Sum-rule bounds on the polarizability of cyanate

Cyanate, NCO⁻, is linear, in the order N–C–O along z. It has N–C = 1.19 Å and C–O = 1.23 Å. Ĥ is the Coulomb Hamiltonian of 10 electrons (12 more are frozen) in 10 orbitals: 1π⁴ 7σ² 2π⁴ of Hartree–Fock (RHF) in aug-cc-pVDZ, and the 5 virtual combinations spanning their coupled response to an electric field along z. Its rounded integrals define a finite-basis problem, not the continuum one. Energies are in Eh, with totals counted from E(RHF) = −167.236 Eh. The Fock levels are 1π −0.358 (54% on O), 7σ −0.314 (88% on N), 2π −0.159 (57% on N), v₁ 0.442, v₂ 0.461 and v₃ 0.622. Percentages are uncertified weights of orbitals on atoms and, below, of vectors in excitations i → a of the RHF determinant (only the largest are listed).

ψ is the lowest of 5068 ¹A₁ states (in C₂v). An excited state n, at ω above it, has strength s = |⟨n|Z|ψ⟩|², where Z sums the electrons' coordinates. Bound α_zz = 2Σs/ω in atomic units, from the sums m_k = Σsωᵏ, which are expectation values in ψ, and a sharp floor under ω. Bounds are rounded outwards. Widths are taken from the printed bounds; other table entries, intermediate steps and diagnostics use unrounded values.

Z takes ψ into 5067 excited ¹A₁ states, as 71% 2π → v₂, 14% 7σ → v₁ and 4.2% 2π → v₃. The lowest (95% 2π → v₂) has ω ≥ Δ = 0.316. Both ψ and Δ come from an untimed diagonalization, and are then verified. The sums are m₀ = 8.25743, m₁ = 3.77690, m₂ = 1.90693 and m₃ = 1.23156. Putting every ω at Δ gives Unsöld's α_zz ≤ 2m₀/Δ = 16.515/0.316 ≈ 52.3. The mean is a₁ = m₁/m₀ = 0.45739, so by convexity α_zz ≥ 16.515/0.45739 ≈ 36.1. With the variance b₁² = m₂/m₀ − a₁² ≈ 0.02173, the worst case is a 2×2 matrix with elements a₁, b₁ and a* that has one level at Δ. That needs a* = 0.316 + 0.02173/(0.45739 − 0.316) ≈ 0.4697, so α_zz ≤ 16.515/(0.45739 − 0.02173/0.4697) ≈ 40.2. From m₃ the true element is a₂ ≈ 1.546, and 16.515/(0.45739 − 0.02173/1.546) ≈ 37.25 is a lower bound again. In general the sums through m_2k fix k Lanczos steps, and α_zz = 2m₀/(a₁ − b₁²/(a₂ − b₂²/…)). As the derivatives of 1/ω alternate in sign, this is too low when cut off after a_k (Gauss), and too high when closed by the a* that puts a pole at Δ (Radau):
k | a_k | b_k | a* | α_zz ≥ | ≤ | width/middle
1 | 0.4574 | 0.1474 | 0.4697 | 36.1 | 40.2 | 11%
2 | 1.546 | 0.4238 | 0.4829 | 37.25 | 37.63 | 1.0%
3 | 2.198 | 0.7753 | 0.6664 | 37.317 | 37.368 | 0.14%
4 | 2.341 | 1.078 | 1.010 | 37.326 | 37.339 | 0.035%
5 | 2.974 | 1.290 | 1.163 | 37.3288 | 37.3321 | 0.0088%

The 5 steps take 120 ms. At k = 2, Gauss puts the rounded strengths 8.114 at 0.438 and 0.144 at 1.565, and Radau 1.052 at 0.316, 7.105 at 0.461 and 0.101 at 1.709. The uncertified spectrum's main lines are 7.96 at 0.435 (78% 2π → v₂) and 0.0785 at 0.480 (79% 7σ → v₁). Radau's pole at Δ gives 18% of its bound, but that level is dark. The upper side has 79% of the unrounded slack. The oscillator strengths sum to 2m₁ = 7.55, against 10 active electrons.

For comparison, coupled Hartree–Fock with all electrons and all of aug-cc-pVDZ gives α_zz = 38.1 (uncertified). At a frequency ν < 0.316, 2/ω becomes 1/(ω − ν) + 1/(ω + ν). At k = 5, the ν² coefficient of α_zz lies in [195.61, 195.89], and α_zz(ν) in:
ν | k = 1 | k = 2 | k = 5
0.095 | [37.7, 43.2] | [39.08, 39.67] | [39.1825, 39.1888]
0.19 | [43.6, 57.0] | [45.8, 47.8] | [46.052, 46.083]
0.28 | [57.7, 143.1] | [62.9, 80.1] | [63.48, 63.91]